Raising a lower bound a few operators at a time: one Ne–F σ bond and two lone pairs of NeF⁺ at 1.65 Å

NeF⁺, with its nuclei 1.65 Å apart along z. We keep 6 electrons in 4 atom-centred combinations of RHF/cc-pVTZ orbitals, and freeze the other 12. They are 1 = px(F), 2 = py(F), 3 = p(Ne→F), 4 = p(F→Ne).

Let a_p and b_p remove an up and a down electron from orbital p, and E_pq = a_p†a_q + b_p†b_q. Then H = Σ h_pq E_pq + ½ Σ (pq|rs) (E_pq E_rs − δ_qr E_ps) is defined by these rounded integrals, with h_pq = h_qp and (pq|rs) = (qp|rs) = (rs|pq). Any others are set to zero. That can drop small repulsion integrals, apart from their mean field, which we add to h. With that and the rounding, this H is only a model of the active space. Energies are in millihartree.
h11 = −4821, h22 = −4821, h33 = −3735, h44 = −4784, h34 = −104
(11|11) = 991, (11|22) = 892, (11|33) = 349, (11|44) = 865, (22|22) = 991, (22|33) = 349, (22|44) = 865, (33|33) = 1123, (33|44) = 385, (44|44) = 932
(12|12) = 50, (14|14) = 49, (24|24) = 49, (34|34) = 6
(11|34) = −14, (22|34) = −14, (33|34) = −2, (44|34) = −11
(13|14) = −2, (23|24) = −2

E₀ is the lowest energy of this finite-basis H for 6 electrons with total spin 0. ⟨H⟩ is linear in the moments γ_pq = ⟨E_pq⟩ and Γ(pq|rs) = ⟨E_pq E_rs⟩ − δ_qr γ_ps, the spin-free one- and two-electron reduced density matrices (RDMs). As H is real, we can take the state to be real, with γ_pq = γ_qp and Γ(pq|rs) = Γ(rs|pq) = Γ(qp|sr). Minimizing ⟨H⟩ over all values of the moments that meet a chosen set of necessary conditions is a semidefinite program, and gives a lower bound (the variational 2-RDM method, or bootstrap).

Our operators are the excitations E_pq, the triplet excitations M_pq = √6 b_p†a_q, the singlet pairs S_pq = b_q a_p + b_p a_q, the triplet pairs T_pq = √6 a_q a_p, the hole pairs S† and T†, and c_p = √2 a_p and c†. The square roots only clear fractions. Averaging a state over all directions of its spin leaves γ and Γ unchanged, so we always do so, for trial states too. Then γ and Γ determine the averages of our operators' products. Normal ordering gives
⟨M_pq†M_rs⟩ = 3δ_pr γ_qs − Γ(qp|rs) − 2Γ(qs|rp)
⟨S_pq†S_rs⟩ = Γ(pr|qs) + Γ(ps|qr)
⟨T_pq†T_rs⟩ = Γ(pr|qs) − Γ(ps|qr)
For holes, add 2δ_pq w_rs + 2δ_rs w_pq − δ_ps w_rq − δ_rq w_ps to each Γ(pq|rs), where w = δ − γ.

The N-representability conditions that we impose are:
- Sum rules, two for the number of electrons and one for the total spin: R = Σ γ_pp − 6, R_pq = Σ_r Γ(pq|rr) − 5γ_pq and V_pq = Σ_r Γ(pr|rq) + γ_pq are zero.
- Box bounds: 0 ≤ γ_pp ≤ 2, 0 ≤ Γ(pp|qq) ≤ 4, and any other γ is within ±1 and Γ within ±2.
- ⟨A†A⟩ ≥ 0 for each single operator A above.
- The square O†O has ⟨O†O⟩ ≥ 0 for every real combination O of the operators in a chosen basis, so that their moment matrix ⟨A†B⟩ is positive semidefinite. It has a block for each type of operator, and the constant 1 counts as type E. Complete blocks give the P (S, T), Q (S†, T†) and G (E, M) conditions. With only two holes, Q alone would already be exact.

This H is small enough to diagonalize, so we do that first. To make a trial state, we take the main kets of the exact lowest state, and optimize and round their amplitudes. This trial state, which we don't normalize, gives an upper bound. In its kets, pq creates the singlet pair a_p†b_q† + a_q†b_p†, and pp creates a_p†b_p†.
ψ = 50|11 22 33⟩ + 24|11 22 34⟩ − 10|11 33 44⟩ − 10|22 33 44⟩ + 4|11 22 44⟩
Its energy is U ≈ −17560.758, and its correlation energy, counted from the determinant of its most occupied natural orbitals, is 30. The orbitals hold 1.95, 1.95, 1.69 and 0.41 electrons. By the gap we mean U minus the lower bound, and by a gain or loss a rise or fall of the lower bound. We also solve with complete blocks beforehand, and use that bound and E₀ to judge our progress and decide when to stop.

We start with an empty basis. The bound is then −18092.

At each step we look for single operators or small groups that would rule out the current minimizer, and shortlist them, mainly by cheap estimates that use ψ. We try each candidate by solving again, and keep the one that raises the bound most per operator. Those that we show or work through are picked afterwards: the winner, and a sample that favours large gains and violations. Choices are made before rounding, and ties or very near ties are broken arbitrarily. Gains, losses and computed bounds follow from the rounded gaps, so a very small gain or loss shows as zero. Moments, matrix entries, weights and other diagnostics are each rounded from unrounded values, so they can disagree in the last digits, or show as zero when small. Numbers are computed in floating point unless they are called proved. Proved bounds are rounded outwards, and the windows between them come from the printed numbers, as do percentages. By the minimizer we mean the optimal moments, taken near their analytic centre if they aren't unique.

The dual solution is a certificate: it writes ⟨H⟩ as the bound plus nonnegative terms, such as weighted squares. A term's slack is its value in ψ, so the slacks add up to the gap and show where the bound, or ψ, falls short. In a tight certificate, an operator's square can therefore have a large weight only if the operator nearly annihilates ψ. A certificate's split into squares isn't unique, so squares that we quote in different places can come from different splits.

Step 1. The gap is 531. We try 22 candidates, and show 11.
Terms with most slack, taking at most one from each block: 50(2 + Γ(12|12)) has 103; 49(2 + Γ(14|14)) has 85; 49(2 + Γ(24|24)) has 85.
(a) The minimizer has Γ(14|14) = −2 (−0.26 in ψ; coefficient 49 in ⟨H⟩, counting every term with this moment), Γ(11|11) = 1 and Γ(44|44) = 0. For O = S44 + 0.8 S11,
⟨O†O⟩ = 2Γ(44|44) + 1.28Γ(11|11) + 3.2Γ(14|14) = 0.00 + 1.28 − 6.40 = −5.12, against 1.9 in ψ.
Adding S11 and S44 would constrain Γ(14|14), whose box-bound term has slack 85. They gain 57.
(b) The minimizer has Γ(23|24) = 2 (0.12 in ψ; coefficient −4 in ⟨H⟩), γ22 = 1.5, γ44 = 1, Γ(22|33) = 3, Γ(22|44) = 1.5, Γ(23|32) = −1.5 and Γ(24|42) = 0. For O = M24 + M32,
⟨O†O⟩ = [3γ44 − 2Γ(22|44) − Γ(24|42)] + [3γ22 − 2Γ(22|33) − Γ(23|32)] − 6Γ(23|24) = 0.00 + 0.00 − 12.00 = −12.00, against 0.3 in ψ.
Adding M24 and M32 would constrain Γ(23|24), whose box-bound term has slack 8. They gain 8. The new minimizer satisfies this square mainly by moving Γ(23|24) from 2 to 0.
(c) The minimizer has Γ(12|12) = −2 (0.05 in ψ; coefficient 50 in ⟨H⟩), Γ(24|24) = −2 (−0.26 in ψ; coefficient 49 in ⟨H⟩), γ11 = 1.5 and Γ(22|22) = 1. For O = S11† + S22† + S44†,
⟨O†O⟩ = [4 − 4γ11 + 2Γ(11|11)] + [4 − 4γ22 + 2Γ(22|22)] + [4 − 4γ44 + 2Γ(44|44)] + 4Γ(12|12) + 4Γ(14|14) + 4Γ(24|24) = 0.00 + 0.00 + 0.00 − 8.00 − 8.00 − 8.00 = −24.00, against 0.9 in ψ.
Adding S11†, S22† and S44† would constrain Γ(12|12), Γ(14|14) and Γ(24|24), whose box-bound terms have slack 103 + 85 + 85 = 273. They gain 285.
Gains from other candidates: E34, E43 and E44 → 48; E43 and E44 → 36; M12 and M21 → 75; M14 and M31 → 8; S22 and S44 → 57; S11† and S22† → 100; S33† and S34† → 36; c3† and c4† → 142.
We keep S11†, S22† and S44†. The new certificate has S44† in the square of S11† + S22† + 0.76 S44†, with weight 16, and its cross terms with S44† supply all of the coefficient 49 of Γ(24|24) in ⟨H⟩.

In tables, O combines the new operators, and perhaps some already in the basis, so that its square has a negative average at the minimizer.

Step 2. The gap is 245.6. We try 22 candidates, and show 8.
Terms with most slack: 204(1 − γ34) has 67; 18(2 − Γ(34|44)) has 35.
The off-diagonal moments that lower the minimizer's energy most, relative to ψ, are γ34 = 1 (0.67 in ψ; coefficient −208 in ⟨H⟩), Γ(34|44) = 2 (0.05 in ψ; coefficient −22 in ⟨H⟩) and Γ(11|34) = 2 (1.34 in ψ; coefficient −28 in ⟨H⟩).
The minimizer has Γ(33|34) = −1 (0.62 in ψ; coefficient −4 in ⟨H⟩), γ33 = 2, γ34 = 1, γ44 = 0.45, Γ(33|33) = 2, Γ(33|44) = 0.90 and Γ(34|43) = −0.45. For O = M33 − M34,
⟨O†O⟩ = [3γ33 − 3Γ(33|33)] + [3γ44 − 2Γ(33|44) − Γ(34|43)] − 2[3γ34 − 3Γ(33|34)] = 0.00 + 0.00 − 12.00 = −12.00, against 0.6 in ψ.
Adding M33 and M34 would constrain γ34, whose box-bound term has slack 67. They gain 36.0.
Other candidates:
add | O | ⟨O†O⟩ | in ψ | gain
E11, E34 | E34 − 0.4 E11 | −1.0 | 0.16 | 49.6
E22, E34 | E34 − 0.4 E22 | −1.0 | 0.16 | 49.6
E33, E43, E44 | E44 − 0.9 E43 − 0.3 E33 | −4.0 | 1.1 | 32.3
M24, M32 | M32 + 0.9 M24 | −10 | 0.4 | 8.0
M33, M34, M44 | M34 − 0.7 M33 + 0.7 M44 | −17 | 1.4 | 36.0
S34† | S34† − 0.9 S11† | −6.8 | 0.23 | 33.6
c3†, c4† | c3† + 0.5 c4† | −0.61 | 0.034 | 141.0
We keep c3† and c4†. The operator c4† + 2.3 c3† puts an electron into the bonding combination of p(F→Ne) and p(Ne→F), φ4 + 2.3φ3 (where φ_p is orbital p), which already holds 1.98 electrons. So its square averages to only 0.13 in ψ, against 1.6 for c4† alone. The new certificate has c4† in the square of c3† + 0.52 c4†, with weight 280.

Step 3. The gap is 104.6. We try 22 candidates, and show 7.
Off the diagonal, the energy is lowered most by Γ(34|44) = 1.96 (0.05 in ψ; coefficient −22 in ⟨H⟩), γ34 = 0.79 (0.67 in ψ; coefficient −208 in ⟨H⟩), Γ(11|34) = 2 (1.34 in ψ; coefficient −28 in ⟨H⟩) and Γ(22|34) = 2 (1.34 in ψ; coefficient −28 in ⟨H⟩).
The minimizer has Γ(33|34) = −2 (0.62 in ψ; coefficient −4 in ⟨H⟩). For A = M34 and B = M33,
⟨A†A⟩ = 3γ44 − 2Γ(33|44) − Γ(34|43) = 0
⟨A†B⟩ = 3γ34 − 3Γ(33|34) = 8.37, ⟨B†B⟩ = 3γ33 − 3Γ(33|33) = 1.25
So O = A − 0.9B has ⟨O†O⟩ = −14, against 0.5 in ψ.
Adding M33 and M34 would constrain Γ(33|34), whose box-bound term has slack 47. They gain 48.4.
Other candidates:
add | O | ⟨O†O⟩ | in ψ | gain
E22, E33, E43 | E33 + E43 − 0.9 E22 | −5.3 | 1.1 | 43.1
M13, M41 | M13 + 0.7 M41 | −6.1 | 2.0 | 6.9
M23, M42 | M23 + 0.7 M42 | −6.1 | 2.0 | 6.9
M34, M43 | M34 − 0.8 M43 | −7.5 | 3.0 | 11.6
S33, S34 | S34 + 0.8 S33 | −4.0 | 4.5 | 22.8
S34† | S11† − 0.9 S34† | −6.5 | 0.14 | 23.2
We keep M33 and M34.

Step 4. The gap is 56.2. We try 22 candidates, and show 8.
Terms with most slack: 6.0(2 + Γ(34|34)) has 13; the square of c3† + 0.51 c4† with weight 270 has 10.
Off the diagonal, the energy is lowered most by Γ(11|34) = 2 (1.34 in ψ; coefficient −28 in ⟨H⟩), Γ(22|34) = 2 (1.34 in ψ; coefficient −28 in ⟨H⟩), γ34 = 0.74 (0.67 in ψ; coefficient −208 in ⟨H⟩) and Γ(34|34) = −2 (0.10 in ψ; coefficient 6 in ⟨H⟩).
The minimizer has Γ(23|42) = −0.22 (−0.67 in ψ; coefficient −4 in ⟨H⟩), Γ(22|34) = 2 (1.34 in ψ; coefficient −28 in ⟨H⟩), γ22 = 1.92, γ44 = 0.55, Γ(22|22) = 1.87, Γ(33|44) = 0.64 and Γ(34|43) = 0.13. For O = M22 + M34,
⟨O†O⟩ = [3γ22 − 3Γ(22|22)] + [3γ44 − 2Γ(33|44) − Γ(34|43)] − 2[Γ(22|34) + 2Γ(23|42)] = 0.15 + 0.24 − 3.12 = −2.73, against 0.02 in ψ.
Adding M22 would constrain Γ(22|34), whose box-bound term has slack 7. It gains 0.0.
Other candidates:
add | O | ⟨O†O⟩ | in ψ | gain
E14, E31 | E14 − 0.9 E31 | −3.2 | 0.08 | 6.9
E24, E32 | E24 − 0.9 E32 | −3.2 | 0.08 | 6.9
M13, M41 | M13 + 0.7 M41 | −6.1 | 2.0 | 6.9
M14, M31 | M14 + 0.9 M31 | −10 | 0.2 | 7.2
M43 | M34 − 0.8 M43 | −7.1 | 3.0 | 13.3
S33, S44 | S44 + 0.8 S33 | −4.3 | 2.3 | 7.7
S34† | S11† − 0.9 S34† | −6.6 | 0.14 | 24.1
We keep S34†, which puts a singlet pair into p(Ne→F) and p(F→Ne). The operator S34† + 0.4 S44† puts an electron into the bonding combination of p(Ne→F) and p(F→Ne), φ3 + 0.4φ4, which already holds 1.98 electrons. So its square averages to only 0.017 in ψ, against 0.60 for S34† alone. The new certificate has S34† in the square of S34† + 0.53 S44† − 0.21 S11† − 0.21 S22†, with weight 4.7, and its cross terms with S34† supply all of the coefficient −4 of Γ(13|14) in ⟨H⟩.

Step 5. The gap is 32.1. We try 12 candidates, and show 6.
(a) The minimizer has Γ(34|34) = −2 (0.10 in ψ; coefficient 6 in ⟨H⟩), γ33 = 1.56, γ44 = 0.55, Γ(33|33) = 1.13 and Γ(44|44) = 0.16. For O = S33† + 0.8 S44†,
⟨O†O⟩ = [4 − 4γ33 + 2Γ(33|33)] + 0.64[4 − 4γ44 + 2Γ(44|44)] + 3.2Γ(34|34) = 0.02 + 1.36 − 6.40 = −5.02, against 2.0 in ψ.
Adding S33† gains 14.0.
(b) For O = S44 + 0.8 S33,
⟨O†O⟩ = 2Γ(44|44) + 1.28Γ(33|33) + 3.2Γ(34|34) = 0.32 + 1.45 − 6.40 = −4.63, against 2.3 in ψ.
Adding S33 and S44 gains 9.1.
Gains from other candidates: E11, E34 and E43 → 8.9; E22, E34 and E43 → 8.9; E34 and E43 → 4.5; M43 → 13.2.
We keep S33†, which puts a singlet pair into p(Ne→F).

If a square averages to −v at the minimizer, forcing it up to zero should raise the bound by about kv²/2, where k is its stiffness. A new operator often gains more than that, since it allows other squares too. One extra solve gives the stiffness of every square: 1/k = gᵀ(∇²Φ)⁻¹g, where g is the gradient of that average with respect to the independent moments, and Φ = −μ Σ log det is the interior-point solver's barrier, summed over the blocks and scalar inequalities, at the central path's point with μ = gap/200. These estimates can be a poor guide, so we leave them out at steps where box bounds account for much of the gap, and out of a step's table, or its set of worked examples, if that has an estimate far above the gap.

Step 6. The gap is 18.06. We try 18 candidates, and show 7.
Slack in each block or other part of the certificate, leaving out any that rounds to zero: M 0.1, S† 4.9, c† 13.1.
Terms with most slack: the square of c3† + 0.54 c4† with weight 283 has 13.1; the square of S33† − 0.06 S11† − 0.06 S22† + 0.05 S34† + … with weight 285 has 4.9.
The minimizer has Γ(13|41) = −0.87 (−0.67 in ψ; coefficient −4 in ⟨H⟩) and γ34 = 0.81 (0.67 in ψ; coefficient −208 in ⟨H⟩). For A = S13† and B = S14†,
⟨A†A⟩ = 2 − γ11 − γ33 + Γ(11|33) + Γ(13|31) = 0
⟨A†B⟩ = −γ34 + Γ(11|34) + Γ(13|41) = −0.12, ⟨B†B⟩ = 2 − γ11 − γ44 + Γ(11|44) + Γ(14|41) = 0
So O = A + B has ⟨O†O⟩ = −0.24, against 0 in ψ.
Adding S13† and S14† would give the enlarged matrix the lowest eigenvalue −0.12, whose eigenvector's square has stiffness 0.13, which suggests a gain of less than 0.01. They gain 0.00.
Other candidates:
add | lowest eigenvector of the enlarged matrix | eigenvalue −v | eigenvector's square in ψ | k | kv²/2 | gain
E33, E34, E44 | 0.8 E34 − 0.5 E33 + 0.3 E44 | −0.12 | 0.061 | 970 | 7.0 | 5.18
M22 | 0.7 M22 − 0.7 M34 + … | −0.18 | 0.011 | 0.038 | <0.01 | 0.00
M43 | 0.8 M33 + 0.6 M43 + … | −0.34 | 0.11 | 130 | 7.5 | 16.79
M44 | 0.7 M34 + 0.5 M44 + 0.4 M33 | −0.27 | <0.001 | 130 | 4.7 | 18.00
S33, S34 | 0.8 S34 − 0.6 S33 | −0.13 | 0.20 | 170 | 1.4 | 1.57
S33, S34, S44 | 0.7 S34 − 0.5 S44 − 0.5 S33 | −0.24 | 0.21 | 90 | 2.6 | 3.23
We keep M44, which flips the spin in p(F→Ne). The sum M33 + M44 is √6 times the spin-lowering operator of p(Ne→F) and p(F→Ne) together, whose spins largely cancel: its square averages to 0 in ψ, against 0.89 for M44 alone. The new certificate has M44 in the square of M34 + 0.76 M44 + 0.58 M33, with weight 67.

With 10 operators added, the bound is −17560.813 and the gap is 0.055. We stop here, because little is left to gain in this way.

Completing every block, which gives all of P, Q and G, would leave a gap of 0.055. Adding the T1 and T2 conditions as well, ⟨O†O + OO†⟩ ≥ 0 for every cubic O, would leave 0.055.

To see which of the first 5 choices still matter, we take each out of the final basis in turn:
operators | gain when added | loss if removed now
S11†, S22†, S44† | 285 | 333
c3†, c4† | 141.0 | 0.000
M33, M34 | 48.4 | 18.00
S34† | 24.1 | 35.4
S33† | 14.0 | 31.0

Call an orbital full if it holds over 1.5 electrons in ψ, empty if under 0.5, and otherwise half-full. This is what the bound loses when a whole class of operators is taken out of the basis, leaving aside the constant and any linear operators:
block | takes electrons from | puts them into | operators | loss
M | full | full | 1 | 14.50
M | empty | full | 1 | 18.00
M | empty | empty | 1 | 18.00
S† | – | full, full | 3 | 333
S† | – | empty, full | 1 | 35.4
S† | – | empty, empty | 1 | 217.4

For a proof in whole numbers, we take the conditions that we chose, and leave out operators or split blocks wherever that loses little. We then search for whole numbers near their sum-of-squares certificate for 40⟨H⟩, by lattice reduction and simulated annealing, having found nothing good enough for 10⟨H⟩ or 20⟨H⟩. Each Gram matrix Z below is given by its lower triangle. It is positive semidefinite, since in Gaussian elimination every pivot is positive, and so Σ Z_AB ⟨A†B⟩ ≥ 0.

M34: 2744
M44: 2040 1932
M33: 1566 1590 1332
Pivots: 2744, 415, 1.9

S33†: 14031
S34†: 2629 7012
S11†: 0 −40 2127
S22†: 0 −40 500 2127
S44†: 60 3160 490 490 1719
Pivots: 14031, 6519, 2127, 2009, 0.42

Single squares, with |O|² = O†O: 3274|S12†|² + 902|T34†|²
Sum rules: −99406 R + 16203 R11 + 16203 R22 − 2243 R33 − 1120 R34 + 18397 R44 − 637 V11 − 637 V22 + 637 V33 − 160 V34 + 2597 V44
Subtract the averages of all these from 40⟨H⟩. For example, these coefficients of 40⟨H⟩ split as follows:
γ34: −8320 = 9396 (M) − 23156 (S†) + 5440 (sum rules)
Γ(11|34): −1120 = −1120 (sum rules)
Γ(12|21): 2000 = 3274 (single squares) − 1274 (sum rules)
Γ(14|14): 1960 = 1960 (S†)
Γ(14|41): 1960 = 1960 (sum rules)
Γ(22|34): −1120 = −1120 (sum rules)
Γ(24|42): 1960 = 1960 (sum rules)
The remainder is −702436 + 4Γ(44|44), which by the box bounds is at least −702436.
So E₀ ≥ −702436/40. The computed bound was −17560.813, so this shorter proof gives up 0.087.

With the trial state, we have proved −17560.900 ≤ E₀ ≤ −17560.758, a window of 0.142, or 0.47% of ψ's correlation energy. Our earlier diagonalization gave E₀ ≈ −17560.813, so the lower bound is off by 0.087 and the upper by 0.055.